Thermal magnetization of the spin-½ anisotropic XY antiferromagnet in a field on the square-centred square–octagon lattice at T = 10

The infinite square-centred square–octagon lattice has sites A to E in each cell (x,y). The bonds are A–B, A–C, A–D, A–E(0,−1), B–C, B–D(−1,0), B–E, C–D, C–E, D–E and their translates, where a bare letter means cell 0. Each site has Pauli matrices X, Y, Z, and H is the sum of 2 XᵢXⱼ + YᵢYⱼ over bonds and −Zᵢ over sites. Bound ⟨Z₁⟩, where spin 1 is on A, in any equilibrium state at temperature T = 10 that has all of H's symmetries.

Bounds are rounded outwards (lower ones down, upper ones up), unless marked "about". Gaps come from the printed numbers.

In equilibrium no local operator a can lower the free energy, which gives the energy–entropy balance ⟨a†[H,a]⟩/T ≥ ⟨a†a⟩ ln(⟨a†a⟩/⟨aa†⟩). The right side is convex, and so at least its tangent (1 + t)⟨a†a⟩ − c⟨aa†⟩ whenever c ≥ eᵗ.

Number the nearby sites 2 = B, 3 = C, 4 = D, 5 = E(0,−1), 6 = D(−1,0), 7 = E. Then [H, X₁] = −2iZ₁Y₂ − 2iZ₁Y₃ − 2iZ₁Y₄ − 2iZ₁Y₅ − 2iY₁ and [H, Z₁] = −4iY₁X₂ + 2iX₁Y₂ − 4iY₁X₃ + 2iX₁Y₃ − 4iY₁X₄ + 2iX₁Y₄ − 4iY₁X₅ + 2iX₁Y₅, and so on. Symmetry, with complex conjugation, reduces the averages needed below to m₁ = ⟨Z₁⟩, m₂ = ⟨X₁X₂⟩, m₃ = ⟨Y₁Y₂⟩, m₄ = ⟨Y₁Y₃⟩, m₅ = ⟨Y₁Y₅⟩, m₆ = ⟨X₁X₃⟩, m₇ = ⟨X₁X₅⟩, m₈ = ⟨Z₁Z₂⟩, m₉ = ⟨Y₁Z₂Y₃⟩, m₁₀ = ⟨Z₁Y₂Y₅⟩, m₁₁ = ⟨Z₁Y₂Y₄⟩, m₁₂ = ⟨X₁Z₂X₃⟩, m₁₃ = ⟨Z₁X₂X₅⟩ and m₁₄ = ⟨Z₁X₂X₄⟩. Each inequality is scaled to whole numbers.

For a lower bound:
a = X₂ + iY₂ has ⟨a†a⟩ = 2 − 2m₁, ⟨aa†⟩ = 2 + 2m₁ and ⟨a†[H,a]⟩ = −4 + 4m₁ − 8m₂ − 4m₃ − 2m₄ − 2m₅ − 4m₆ − 4m₇, and with t = 1/2, c = 5/3 gives −1 + 101m₁ − 12m₂ − 6m₃ − 3m₄ − 3m₅ − 6m₆ − 6m₇ ≥ 0.
The positive operator (1 + Y₂Y₃)(1 + Y₁Y₃) gives 1 + m₃ + 2m₄ ≥ 0.
The positive operator (1 + X₂X₃)(1 + X₁X₃) gives 1 + m₂ + 2m₆ ≥ 0.
Added with weights 1, 2, 3, these make 4 + 101m₁ − 9m₂ − 4m₃ + m₄ − 3m₅ − 6m₇ ≥ 0. As no m exceeds 1 in size, m₁ ≥ −27/101, about −0.267.

For an upper bound:
a = X₂ − iY₂ − X₁ + iY₁ has ⟨a†a⟩ = 4 + 4m₁ − 2m₂ − 2m₃, ⟨aa†⟩ = 4 − 4m₁ − 2m₂ − 2m₃ and ⟨a†[H,a]⟩ = 8 − 4m₁ − 20m₂ − 12m₃ − 4m₄ − 4m₅ − 8m₆ − 8m₇ − 12m₈ − 4m₉ − 4m₁₀ − 4m₁₁ − 8m₁₂ − 8m₁₃ − 8m₁₄, and with t = 1/2, c = 5/3 gives 22 − 196m₁ − 35m₂ − 23m₃ − 6m₄ − 6m₅ − 12m₆ − 12m₇ − 18m₈ − 6m₉ − 6m₁₀ − 6m₁₁ − 12m₁₂ − 12m₁₃ − 12m₁₄ ≥ 0.
a = X₂ − iY₂ + X₁ − iY₁ has ⟨a†a⟩ = 4 + 4m₁ + 2m₂ + 2m₃, ⟨aa†⟩ = 4 − 4m₁ + 2m₂ + 2m₃ and ⟨a†[H,a]⟩ = 8 + 20m₁ − 12m₂ − 4m₃ − 4m₄ − 4m₅ − 8m₆ − 8m₇ + 12m₈ + 4m₉ + 4m₁₀ + 4m₁₁ + 8m₁₂ + 8m₁₃ + 8m₁₄, and with t = 1, c = 11/4 gives 38 − 170m₁ + 3m₂ + 11m₃ − 4m₄ − 4m₅ − 8m₆ − 8m₇ + 12m₈ + 4m₉ + 4m₁₀ + 4m₁₁ + 8m₁₂ + 8m₁₃ + 8m₁₄ ≥ 0.
The positive operator (1 + Y₂Y₃)(1 + Y₁Y₃) gives 1 + m₃ + 2m₄ ≥ 0.
The positive operator (1 + X₂X₃)(1 + X₁X₃) gives 1 + m₂ + 2m₆ ≥ 0.
Added with weights 2, 3, 10, 21, these make 189 − 902m₁ − 40m₂ − 3m₃ − 4m₄ − 24m₅ − 6m₆ − 48m₇ ≥ 0. As no m exceeds 1 in size, m₁ ≤ 157/451, about 0.348.

Imposing this for every a on k connected sites, at 12 equally spaced t up to ±1.1, with stationarity and positive density matrices on k + 1 sites, is a semidefinite program. Gaps are relative to the last interval's midpoint, 0.0925.
k | shapes of k sites | unknown averages | m₁ ≥ | m₁ ≤ | gap | time
1 | 2 | 11 | −0.257 | 0.375 | 683% | 0.1 s
2 | 3 | 49 | −0.018 | 0.197 | 232% | 0.5 s
3 | 5 | 325 | 0.028 | 0.157 | 139% | 11 s

At k = 3, the range is [−0.962, 0.972] without the balance inequalities, [0.005, 0.296] with only the negative t, [0.027, 0.157] with only the positive t, and [0.023, 0.159] with four t up to ±0.9. Leaving out stationarity gives [0.026, 0.159]. At other temperatures, with the t spaced to suit, it is [0.020, 0.030] at T = 40, [0.032, 0.066] at T = 20, [−0.046, 0.328] at T = 5 and [−0.151, 0.505] at T = 5/2.